# A lower bound from separate bonds, with squares for the couplings between them: 6 electrons in 5 orbitals of Co(CO)₂H₂⁻

Co(CO)₂H₂⁻, tetrahedral at the metal. Its heavy atoms lie in the xz plane. Bond lengths in Å: C4–O5 1.15. We keep 6 electrons in 5 atom-centred combinations of RHF/def2-SVP orbitals, and freeze the other 52. They are 1 = p(C4), 2 = p(O5), 3 = py(C4), 4 = py(O5), 5 = d(Co). Only the Coulomb integrals (pp|qq) and the larger exchange integrals (pq|pq) are kept, and the mean field of the others is included in h.

H = Σ h_pq E_pq + ½ Σ (pq|rs) (E_pq E_rs − δ_qr E_ps), where E_pq = a†_p↑ a_q↑ + a†_p↓ a_q↓. It is defined by these rounded integrals, in millihartree, with h_pq = h_qp and (pq|rs) = (qp|rs) = (rs|pq). Any others are zero.
h11 = −1992, h22 = −2745, h33 = −1973, h44 = −2747, h55 = −1765, h12 = −191, h15 = −84, h25 = 27, h34 = −193
(11|11) = 616, (11|22) = 381, (11|33) = 543, (11|44) = 371, (11|55) = 292, (22|22) = 818, (22|33) = 366, (22|44) = 735, (22|55) = 183, (33|33) = 593, (33|44) = 374, (33|55) = 302, (44|44) = 815, (44|55) = 184, (55|55) = 775
(13|13) = 30, (24|24) = 41

Proved bounds are rounded outwards, the gaps between them come from the printed numbers, and a number after “at most” is rounded up. Means, estimates and other approximate numbers below are rounded one at a time, so a list of them can miss its exact total in the last digit, and one that shows as zero may just be small. The bounds and gains that are used to compare choices come from unrounded coefficients, so a proof with rounded ones can differ from them. Choices that are combined are tuned again together, so their gains do not simply add.

The aim is to bound the lowest energy E of 6 electrons from below, while solving nothing larger than two orbitals. Write E12 for E_pq with p = 1 and q = 2, n1 = E11, T12 = E12 + E21, d1 = n1 (n1 − 1)/2 for double occupation, and |X|² = X†X.

An exchange integral K = (pq|pq) contributes −½ K n_p n_q − 2K S_p·S_q + K P_pq to H, where S_p is the spin in orbital p and P_pq = (E_pq² + E_qp²)/2 moves a pair. Between fragments, count its first term as part of the Coulomb repulsion.

## Choosing the fragments

Keep together pairs of orbitals that form bonds in the Hartree–Fock state, and give each fragment the number of electrons that it has there, rounded:
A: orbitals 1 and 2, joined by h12 = −191, with two electrons
B: orbitals 3 and 4, joined by h34 = −193, with two electrons
C: orbital 5, with two electrons
Solving each bond in the mean field of the rest gives occupations near m = (0.5, 1.5, 0.5, 1.5, 2). The potential that these put on each orbital from the other fragments is (1404.5, 1620.75, 1417, 1625.25, 847.5). Measure each fragment's excess of electrons Q, and each bond's dipole D, from them:
QA = n1 + n2 − 2, QB = n3 + n4 − 2, QC = n5 − 2
DA = (n1 − n2)/2 + 0.5, DB = (n3 − n4)/2 + 0.5

Then, with the mean field's double counting as the constant,
H = −3987.375 + HA + HB + HC + W − 84 T15 + 27 T25 − 60 S1·S3 + 30 P13 − 82 S2·S4 + 41 P24
HA = −587.5 n1 − 1124.25 n2 + 616 d1 + 818 d2 + 381 n1 n2 − 191 T12
HB = −556 n3 − 1121.75 n4 + 593 d3 + 815 d4 + 374 n3 n4 − 193 T34
HC = −917.5 n5 + 775 d5
W = 494.875 QA QB + 237.5 QA QC − 95.75 QA DB + 243 QB QC − 90.75 QB DA + 109 QC DA + 118 QC DB + 505.5 DA DB

## A trial state

Each bond's lowest singlet comes from a 3 × 3 matrix. With the electrons created in the order of their orbitals, up before down, the fragments' states are close to
φA = 12|20⟩ + 34|↑↓⟩ − 34|↓↑⟩ + 50|02⟩, with ⟨HA⟩ ≈ −1683.6 and ⟨DA²⟩ ≈ 0.31
φB = 10|20⟩ + 31|↑↓⟩ − 31|↓↑⟩ + 50|02⟩, with ⟨HB⟩ ≈ −1672.9 and ⟨DB²⟩ ≈ 0.29
φC = |2⟩, with ⟨HC⟩ ≈ −1060.0
From the unrounded means, their product Φ has an energy of about −8404.3. Mixing in a little of what the couplings do to it, in amounts that are tuned numerically with the whole of H, gives
ψ = (1 − 0.36 DA DB + 0.25 E15 − 0.13 E25) Φ
and summing exactly over its determinants shows that E ≤ −8472.8.

## A first bound

Each T lies between −2 and 2, so the hops between fragments contribute at least −222. Each P_pq − 2 S_p·S_q is at least −1, as its two parts act on different occupations, so the exchange contributes at least −71. W has only cross terms, and since 2xy ≥ −x² − y², it becomes a sum of squares once enough of each Q² and D² is added. What is added is subtracted from that fragment's Hamiltonian. The amounts are tuned numerically. A Q² costs nothing so long as the fragment still prefers its own number of electrons, but a D² costs its mean value, so the tuning keeps those small.

Completing squares exactly, with the last Q eliminated, confirms that
W + 366 QA² + 363 QB² + 23 QC² + 266 DA² + 278 DB² ≥ 0.
Subtract from each fragment's Hamiltonian all the terms that were added for it to complete squares, and also μQ, with μ = −115, which changes nothing as the Q add up to zero. Its lowest levels with each number of electrons, rounded down, are then these.

| fragment | 0 | 1 | 2 | 3 | 4 |
| --- | --- | --- | --- | --- | --- |
| A | −1760.5 | −1704.0 | −1776.4 | −1666.7 | −1766.0 |
| B | −1751.5 | −1696.7 | −1768.3 | −1647.5 | −1743.0 |
| C | −322.0 | −1055.5 | −1060.0 | none | none |

Adding the lowest of each gives E ≥ −3987.375 − 222 − 71 − 1776.4 − 1768.3 − 1060 = −8885.075.

The lower bound is at most 412.3 below the upper bound. Evaluating each nonnegative part in ψ shows where that slack lies.

| part | slack |
| --- | --- |
| the bound on the hops | 140.2 |
| the bound on the exchange | 71.0 |
| the quadratic form | 152.6 |
| fragment A, above its lowest level | 29.4 |
| fragment B, above its lowest level | 18.5 |
| fragment C, above its lowest level | 0.6 |

## What to improve

The couplings lower the energy from Φ to ψ by only about 68.5, as they act at second order, while this bound pays for them at first order. The cure is to use squares whose large part gives zero on Φ.

For the hops, it may help to use each bond's bonding and antibonding orbitals, which are nearly full and nearly empty unless the bond is stretched. Name them after the bond, with a star for antibonding. Before normalizing, simple ones are
A = (1, 2) and A* = (2, −1) on orbitals 1 and 2, with ⟨nA*⟩ ≈ 0.03 in φA
B = (1, 2) and B* = (2, −1) on orbitals 3 and 4, with ⟨nB*⟩ ≈ 0.02 in φB
Between the normalized orbitals, the hops are
−(30/√5) T(A, 5) − (195/√5) T(A*, 5)

With the best coefficients, better squares would gain this much (computed, not proved).

| better squares for | gain |
| --- | --- |
| the hops as they stand | 127.8 |
| the hops in terms of bonding and antibonding orbitals | 127.2 |
| the exchange | 50.4 |
| the dipoles | 139.1 |

Combined with the exchange and the dipoles, the two ways of treating the hops would gain about 249.8 and 250.8 in all, when tuned together. Treat the hops in terms of bonding and antibonding orbitals, the exchange and the dipoles.

Besides rounding, two things can make a proof fall short: its tuning leaves safety margins, and it doesn't split a coupling between two fragments if either unrounded part would be under a fifth of it.

## Squares for the hops that Pauli's principle blocks

A hop τ T between two nearly full orbitals p and q can hardly act. Summing over spin, |α a_p† − τ a_q†|²/α = τ T_pq + α (2 − n_p) + (τ²/α)(2 − n_q), in which both new terms nearly vanish on Φ. Between two nearly empty orbitals, use |α a_p + τ a_q|²/α in the same way. With α tuned, and rounding up,
−(30/√5) T(A, 5) + 26(2 − nA) + 7(2 − n5) ≥ 0

## Squares for the charge transfer

Let [Q > 0] and [Q < 0] project on too many and too few electrons in the fragment of orbital p. Removing an electron from p either starts from Q > 0 or ends at Q < 0, so, summing over spin,
|α a_p [Q > 0] + τ a_q|²/α + |α′ a_p† [Q < 0] − τ a_q†|²/α′ = τ T_pq + α n_p [Q > 0] + (τ²/α) n_q + α′ (2 − n_p) [Q < 0] + (τ²/α′)(2 − n_q).
The terms with α and α′ act only on ionized fragments, whose levels have room to come down. A hop's coefficient can be split into a part τ for each of its ends, to use the room in both fragments. With tuned values, and rounding up,
−(76/√5) T(A*, 5) + 43.2 nA* [QA > 0] + 26.8 n5 + 105(2 − nA*) [QA < 0] + 11.1(2 − n5) ≥ 0
−(119/√5) T(A*, 5) + 62.2(2 − n5) [QC < 0] + 45.6(2 − nA*) ≥ 0

## Squares for the exchange

The spin S_p of one orbital in a bond turns the bond's singlet into its triplet. So does the anti-Hermitian spin current S_pq − S_qp, where S_pq = ½ a_p† σ a_q with σ the Pauli matrices. A combination Y of the two annihilates the singlet if, apart from its sign, the current's coefficient is the covalent amplitude divided by the sum of the ionic ones. Rounding that gives
Y1 = S1 − 0.55(S12 − S21)
Y3 = S3 − 0.52(S34 − S43)
Y4 = S4 + 0.52(S34 − S43)

For a spin S_r in another fragment, summing over components, |α Y_p + ½ τ S_r|²/α = τ S_p·S_r + α |Y_p|² + (τ²/4α) S_r², and α can grow until an excited level of p's fragment comes down to its ground state. With tuned values, and rounding up,
−48 S1·S3 + 71|Y1|² + 8.2 S3² ≥ 0
−12 S1·S3 + 19|Y3|² + 1.9 S1² ≥ 0
−82 S2·S4 + 59.1|Y4|² + 28.5 S2² ≥ 0

Removing a pair from orbital p, with b_p = a_p↓ a_p↑, either starts from Q > 0 in its fragment or ends at Q < −1. With brackets for the projectors on these, and e_p = 1 − n_p + d_p for an empty orbital, the squares |α b_p [Q > 0] + τ b_q|²/α + |α′ b_p† [Q < −1] + τ b_q†|²/α′ give, after rounding up,
16 P13 + 17 d1 [QA > 0] + 15.1 d3 + 230 e1 [QA < −1] + 1.2 e3 ≥ 0
14 P13 + 14 d3 [QB > 0] + 14 d1 + 285 e3 [QB < −1] + 0.7 e1 ≥ 0
13 P24 + 23 d2 [QA > 0] + 7.4 d4 + 49 e2 [QA < −1] + 3.5 e4 ≥ 0
28 P24 + 41.8 d4 [QB > 0] + 18.8 d2 + 230 e4 [QB < −1] + 3.5 e2 ≥ 0

## Squares for the dispersion

Give half of each product of two dipoles to each of its bonds. The terms of W with a dipole are then Σ D V, where the fields are
VA = −90.75 QB + 109 QC + 252.75 DB
VB = −95.75 QA + 118 QC + 252.75 DA
D doesn't vanish on a bond's state φ, but the anti-Hermitian current E_pq − E_qp excites φ in nearly the same way. So R = D + y (E_pq − E_qp) nearly annihilates it, when y minimizes the length of Rφ:
RA = DA − 0.35(E12 − E21), with ⟨|RA|²⟩ ≈ 0.013 in φA
RB = DB − 0.34(E34 − E43), with ⟨|RB|²⟩ ≈ 0.013 in φB
The current drops out of the cross term of the square w |R + V/2w|² = w |R|² + D V + V²/4w, because it commutes with V. That replaces D V by −V²/4w, a polarization energy, and subtracts w |R|² from the bond's Hamiltonian. So w can grow until that brings one of the bond's other levels down to φ. Tuning all the coefficients together gives w = 312 for A and w = 309 for B. What is left of W is its terms with two Q, which we call W′.

## The improved bound

Completing squares exactly, with the last Q eliminated, confirms that
W′ − VA²/1248 − VB²/1236 + 263 QA² + 263 QB² + 74 QC² + 100 DA² + 95 DB² ≥ 0.
Subtract from each fragment's Hamiltonian all the terms that were added for it to complete squares, and also μQ, with μ = −10, which changes nothing as the Q add up to zero. Its lowest levels with each number of electrons, rounded down, are then these.

| fragment | 0 | 1 | 2 | 3 | 4 |
| --- | --- | --- | --- | --- | --- |
| A | −1811.4 | −1825.2 | −1831.4 | −1826.2 | −1759.7 |
| B | −1692.7 | −1508.4 | −1713.4 | −1708.6 | −1662.8 |
| C | −476.6 | −1108.6 | −1113.6 | none | none |

Adding the lowest of each gives E ≥ −3987.375 − 1831.4 − 1713.4 − 1113.6 = −8645.775.

The lower bound is at most 173.0 below the upper bound. Evaluating each nonnegative part in ψ shows where that slack lies.

| part | slack |
| --- | --- |
| the squares for T(A, 5) | 2.9 |
| the squares for T(A*, 5) | 66.1 |
| the squares for S1·S3 | 7.7 |
| the squares for P13 | 2.8 |
| the squares for S2·S4 | 9.7 |
| the squares for P24 | 16.5 |
| the square with RA | 9.0 |
| the square with RB | 12.1 |
| the quadratic form | 37.8 |
| fragment A, above its lowest level | 5.9 |
| fragment B, above its lowest level | 1.8 |
| fragment C, above its lowest level | 0.7 |

## Result

So, rounding outwards, −8645.8 ≤ E ≤ −8472.8 is proved for this Hamiltonian. The window is 173.0 millihartree wide. Diagonalizing in floating point gives E ≈ −8480.6, which isn't part of the proof.